Testing the harmonic approximation for a quadratic-plus-quartic potential on the line

(a) A particle on the line has H = −d²/dx² + V with V = 2x⁴ + 4x² (ħ²/2m = 1). E₀ is its lowest energy. Let C be the estimate of E₀ from the harmonic approximation at the minimum of V. Prove or refute the claim E₀ ≥ C.
(b) E₀ is its lowest energy among odd states. The rest is as in (a).

Bounds are rounded outwards (lower ones down, upper ones up). Gaps and percentages come from the rounded numbers as printed.

(a) The ground state has no node, so work among even states. By symmetry all formulas are written for x > 0.

V is least at x = 0, where V ≈ 4x², a 1-dimensional oscillator. So C = 2.

For real W(x), integrating ‖ψ′ + Wψ‖² by parts gives H = A†A + U, with A = d/dx + W and U = V + W′ − W² (W(0) = 0 leaves no boundary term). As A†A ≥ 0, E₀ ≥ inf U, and a number lies under U if the difference can be written with no negative term. With W = ax, U = 2x⁴ + (4 − a²)x² + a, and inf U is largest near a = 2.21. For W = 7x/3,
  W′ = 7/3 and W² = 49x²/9
  U = 2x⁴ − 13x²/9 + 7/3
  U − 1343/648 = 2x⁴ − 13x²/9 + 169/648 = 2(x² − 13/36)² ≥ 0
so E₀ ≥ 1343/648 > 2.072. That exceeds C, so the claim is true here.

Upper bound. The mean energy of any trial state is at least E₀. The state ψ = e^(−ax²/2) has ⟨xⁿ⁺²⟩/⟨xⁿ⟩ = (n + 1)/(2a), and kinetic energy a/2. So ⟨H⟩ = a/2 + 3/(2a²) + 2/a, which has a minimum near a = 2.53, and a = 5/2 gives E₀ ≤ 5/4 + 6/25 + 4/5 = 229/100 = 2.29.

So 2.072 ≤ E₀ ≤ 2.290, a gap of 9.5% of the zero-point energy. Numerically (uncertified) E₀ ≈ 2.2838. On the same scale the lower bound misses it by 9.3%, and the upper by 0.27%. C = 2 lies below the numerical E₀ by 12% of that scale.

(b) Writing ψ = xf(|x|) makes f a radial function in 3 dimensions, with ∇²f = f″ + 2f′/x and weight x². Below, x stands for |x|.

V is least at x = 0, where V ≈ 4x², a 3-dimensional oscillator. So C = 3·2 = 6.

For real W(x), integrating ‖f′ + Wf‖² by parts gives H = A†A + U, with A = d/dx + W and U = V + div W − W², where div W = W′ + 2W/x (it is enough to treat f that vanish near x = 0). With W = ax, U = 2x⁴ + (4 − a²)x² + 3a, and inf U is largest near a = 2.53. For W = 5x/2,
  div W = 15/2 and W² = 25x²/4
  U = 2x⁴ − 9x²/4 + 15/2
  U − 41/6 = 2x⁴ − 9x²/4 + 2/3 = 2(x² − 9/16)² + 13/384 ≥ 0
so E₀ ≥ 41/6 > 6.8333. That exceeds C, so the claim is true here.

Upper bound. The state f = e^(−ax²/2) has ⟨xⁿ⁺²⟩/⟨xⁿ⟩ = (n + 3)/(2a), and kinetic energy 3a/2. So ⟨H⟩ = 3a/2 + 15/(2a²) + 6/a, which has a minimum near a = 2.76, and a = 8/3 gives E₀ ≤ 4 + 135/128 + 9/4 = 935/128 < 7.3047.

A more flexible state does better. Take f = (1 + x²/2)φ with φ = e^(−7x²/4), so that f′/φ = −7x³/4 − 5x/2. Averaging over the normalized φ², ⟨xⁿ⁺²⟩/⟨xⁿ⟩ = (n + 3)/7, so ⟨x²⟩ = 3/7, ⟨x⁴⟩ = 15/49, ⟨x⁶⟩ = 15/49 and ⟨x⁸⟩ = 135/343. Then
  norm = ⟨x⁴/4 + x² + 1⟩ = 15/196 + 3/7 + 1 = 295/196
  kinetic = ⟨49x⁶/16 + 35x⁴/4 + 25x²/4⟩ = 15/16 + 75/28 + 75/28 = 705/112
  potential = ⟨x⁸/2 + 3x⁶ + 6x⁴ + 4x²⟩ = 135/686 + 45/49 + 90/49 + 12/7 = 3201/686
and E₀ ≤ (705/112 + 3201/686)/(295/196) = 60153/8260 < 7.2825.

So 6.8333 ≤ E₀ ≤ 7.2825, a gap of 6.2% of the height above the bottom of the well. Numerically (uncertified) E₀ ≈ 7.27896. On the same scale the lower bound misses it by 6.1%, and the upper bounds 7.3047 and 7.2825 by 0.35% and 0.049%. C = 6 lies below the numerical E₀ by 18% of that scale.